Two electrons in Li₂He₂⁸⁺, with neighbouring nuclei 0.6 bohr apart

Nuclei of charges 3, 2, 3 and 2 are fixed in order round a square of side 0.6 bohr. In atomic units and in the continuum, an electron has h = −∇²/2 − Σ Zₖ/rₖ. Bound the lowest level E of H = h₁ + h₂ + 1/r₁₂.

Final and intermediate bounds are rounded outwards (lower ones down, upper ones up). Gaps come from the printed bounds.

1. The united atom. Sharing the kinetic energy and the repulsion as 3/10, 1/5, 3/10, 1/5 makes H an average of ions of charge 10. Their bare ground state has ⟨r₁₂⟩ = 7/32, so Bazley's projection gives E ≥ −100 + min(32/7, 75/2) = −668/7 ≥ −95.43.

2. The two lowest levels e₁ and e₂ of h. With K = (κ² − ∇²)/2, each 1/rₖ is K/κ on e^(−κrₖ) and at most K/(2κ) on its K-orthogonal complement (Coulomb Sturmians). In K's inner product their normalized overlap is S = (1 + κd)e^(−κd) at distance d. So h's nth level is at least −κ²/2 if Σ Zₖ + λₙ ≤ 2κ, where λₙ is the nth largest eigenvalue of SₖₗZₗ.
At κ = 6.63, S is at most 0.0933 (d = 0.6) and 0.0239 (d = 0.6√2), and λ₁ is at most the largest row sum with the weights 1, 0.47, 1, 0.47:
nuclei 1 and 3: 3 + 1.88·0.0933 + 3·0.0239 ≤ 3.248
nuclei 2 and 4: 2 + (6·0.0933 + 0.94·0.0239)/0.47 ≤ 3.239
As 10 + 3.248 ≤ 2·6.63, e₁ ≥ −6.63²/2 ≥ −21.98.
At κ = 6.47, S, rounded up by less than 0.001, is 0.101 and 0.027, and by interlacing λ₂ is at most the largest absolute row sum after subtracting 0.100 from every S:
nuclei 1 and 3: 3·0.9 + 4·0.001 + 3·0.074 = 2.926
nuclei 2 and 4: 2·0.9 + 6·0.001 + 2·0.074 = 1.954
As 10 + 2.926 ≤ 2·6.47, e₂ ≥ −20.94. Without repulsion, E ≥ −2·21.98 = −43.96.

3. Projecting on the unknown orbital. With Δ = e₂ − e₁, the dipole sum rule limits each coordinate's variance in h's ground state to 1/(2Δ), so ⟨r₁₂⟩ ≤ √(3/Δ) for two electrons in it. Bazley's bound 2e₁ + min(√(Δ/3), Δ) rises with both levels, so their lower bounds may stand in.
E ≥ −2·21.98 + min(√(1.04/3), 1.04) ≥ −43.38.

4. A trial state. Put both electrons in (1 + s)e^(−s) at the centre of charge, with s = 4.3r. Its kinetic energy is (3/14)·4.3², its self-repulsion is (5373/12544)·4.3, and its potential is 4.3·v(s), with v = 1/s − (1/s + 19/14 + 5s/7 + s²/7)e^(−2s).
Charge 10 at distance 0.6√(1/2): s ≤ 1.8244 and v ≥ 0.45226.
So E ≤ (3/7)·4.3² − 8.6·(10·0.45226) + (5373/12544)·4.3 ≤ −29.12.

Result: −43.38 ≤ E ≤ −29.12. Relative to the trial state's total binding, 29.12, the gaps are 228% (united atom), 51.0% (no repulsion) and 49.0% (sum rule). A Gaussian basis gives e₁ ≈ −16.50 and e₂ ≈ −12.08 (uncertified), with which step 3 would give −31.79.